31 particles with the Coulomb repulsion 1/r in a periodic 2D cell

31 identical classical particles lie in a periodic cell of area 31, which is a rhombus with cos γ = 1/4. They and their images interact by v(r) = 1/r, in a uniform neutralizing background. Enclose e₀, the least value of the energy per particle e.

Bounds, including those on the frustration, are rounded outwards (lower ones down, upper ones up) after allowing for numerical error, which can move even a round value. Gaps come from the printed bounds.

The edges are 5.658, 5.658, and the wave exp(2πik·x) with indices (n₁ n₂) has k² = q/60.031, where q = 2n₁² + 2n₂² − n₁n₂. Take Ewald's split v = s + w with s = erfc(√π r)/r, and let a hat denote the Fourier transform. Then e = b + ½ Σ s(r) + ½ Σ m ŵ(k). The first sum is over a particle's partners and images, averaged over particles, and the second over k ≠ 0, with m = |Σ exp(2πik·x)|²/961. The constant is b = [−ŝ(0) − w(0)]/2 = −2. Both sums are nonnegative, so e₀ ≥ −2.0001.

A Bravais lattice fits if its reciprocal basis has integer indices with determinant ±31. The best found are:
basis | q | first three r (partners) | ½ Σ s | ½ Σ m ŵ | e, at most
(5 4) (4 −3) | 62, 62 | 1.016 (4), 1.245 (2), 1.607 (2) | 0.02285 | 0.02285 | −1.95430
(5 −1) (1 6) | 57, 68 | 0.974 (2), 1.064 (2), 1.238 (2) | 0.02372 | 0.02372 | −1.95256
(3 5) (5 −2) | 53, 68 | 0.94 (2), 1.064 (2), 1.414 (2) | 0.0274 | 0.0274 | −1.9452
(2 5) (5 −3) | 48, 83 | 0.894 (2), 1.176 (2), 1.238 (2) | 0.0323 | 0.0323 | −1.9354
The best of 304 numerical descents is lower by 0.00170. A particle's nearest partners average 0.13 at 0.94, 0.13 at 0.96, 0.65 at 0.99–1.00, 4.45 at 1.02–1.14, 0.13 at 1.16 and 0.26 at 1.21–1.22, and its verified energy gives e₀ ≤ −1.95600.

Following Delsarte and Yudin, move a function g(x) = Σ g_k cos(2πk·x)/31 from the first sum to the second. Both stay nonnegative if g lies below s summed over images and g_k ≥ −ŵ(k), and the bound rises by [g₀ − g(0)]/2. Linear programs find g, and Taylor bounds on boxes prove the inequality. Gaps are relative to the 0.0440 between b and the upper bound. Unused waves have g_k = 0, so their ½ Σ m ŵ is dropped, which is listed for the best trial on the same scale. The relaxed (dual) optimum can give an unused wave an impossible m ≤ −0.002, and the first with k² < 5.5 is named.
q up to | waves | lower bound | gap | dropped | violated | seconds
20 | 36 | −1.9952 | 89% | 50% | m(3 −1) = −0.56 | 0.3
38 | 66 | −1.9825 | 60% | 48% | m(3 −3) = −0.22 | 0.3
62 | 102 | −1.9807 | 56% | 30% | m(6 −2) = −0.084 | 0.2
128 | 218 | −1.96056 | 10% | under 0.1% | m(7 −3) = −0.088 | 0.6
200 | 332 | −1.96000 | 9.1% | under 0.1% | m(9 −3) = −0.070 | 0.8
302 | 494 | −1.95997 | 9.0% | under 0.1% | m(13 3) = −0.12 | 1.1
So −1.95997 ≤ e₀ ≤ −1.95600.

Some waves of the best certificate, with m averaged over those related by symmetry (uncertified; 0 means zero within the solvers' tolerance):
indices | number | q | k | ŵ | ŵ + g_k | m, relaxed | m, trial
(1 0) | 4 | 2 | 0.183 | 3.55 | 3.58 | 0 | 2×10⁻⁶
(1 1) | 2 | 3 | 0.224 | 2.57 | 2.61 | 0 | 4×10⁻⁷
(1 −1) | 2 | 5 | 0.289 | 1.63 | 1.65 | 0 | 5×10⁻⁵
(3 −1) | 4 | 23 | 0.619 | 0.195 | 0.177 | 0 | 0.0010
(4 −2) | 4 | 48 | 0.894 | 0.0280 | 0.0104 | 0 | 0.0022
(4 4) | 2 | 48 | 0.894 | 0.0280 | 0.0101 | 0 | 0.0047
(5 0) | 4 | 50 | 0.913 | 0.0243 | 0.00781 | 0 | 0.00079
(5 3) | 4 | 53 | 0.940 | 0.0197 | 0.0043 | 0 | 0.023
(5 −1) | 4 | 57 | 0.974 | 0.0150 | 0.0018 | 0 | 0.0058
(4 −3) | 4 | 62 | 1.016 | 0.0107 | 0 | 0.094 | 0.0042
(5 4) | 4 | 62 | 1.016 | 0.0107 | 0 | 0.11 | 0.26
(5 −2) | 4 | 68 | 1.064 | 0.00717 | 0 | 0.31 | 0.47
(6 1) | 4 | 68 | 1.064 | 0.00717 | 0 | 0.11 | 0.093
(6 2) | 4 | 68 | 1.064 | 0.00717 | 0 | 0.17 | 0.029
(6 0) | 4 | 72 | 1.095 | 0.00552 | 0 | 0.25 | 0.28
(6 3) | 4 | 72 | 1.095 | 0.00552 | 0 | 0.25 | 0.028
(5 5) | 2 | 75 | 1.118 | 0.00455 | 0 | 0.23 | 0.079
(4 −4) | 2 | 80 | 1.154 | 0.00330 | 0 | 0.15 | 0.0003
(6 −1) | 4 | 80 | 1.154 | 0.00330 | 0 | 0.014 | 0.0047
(6 4) | 4 | 80 | 1.154 | 0.00330 | 0 | 0.020 | 0.13
(5 −3) | 4 | 83 | 1.176 | 0.00273 | 0.00023 | 0 | 0.0027
Over all waves, and from unrounded values, the trial's ½ Σ (ŵ + g_k) m is 55% of the gap, with 9% from (3 −1), and its pairs' s − g is the rest.

The infinite triangular crystal has e = −1.960516. This cell provably frustrates it, by between 0.00054 and 0.0046 per particle.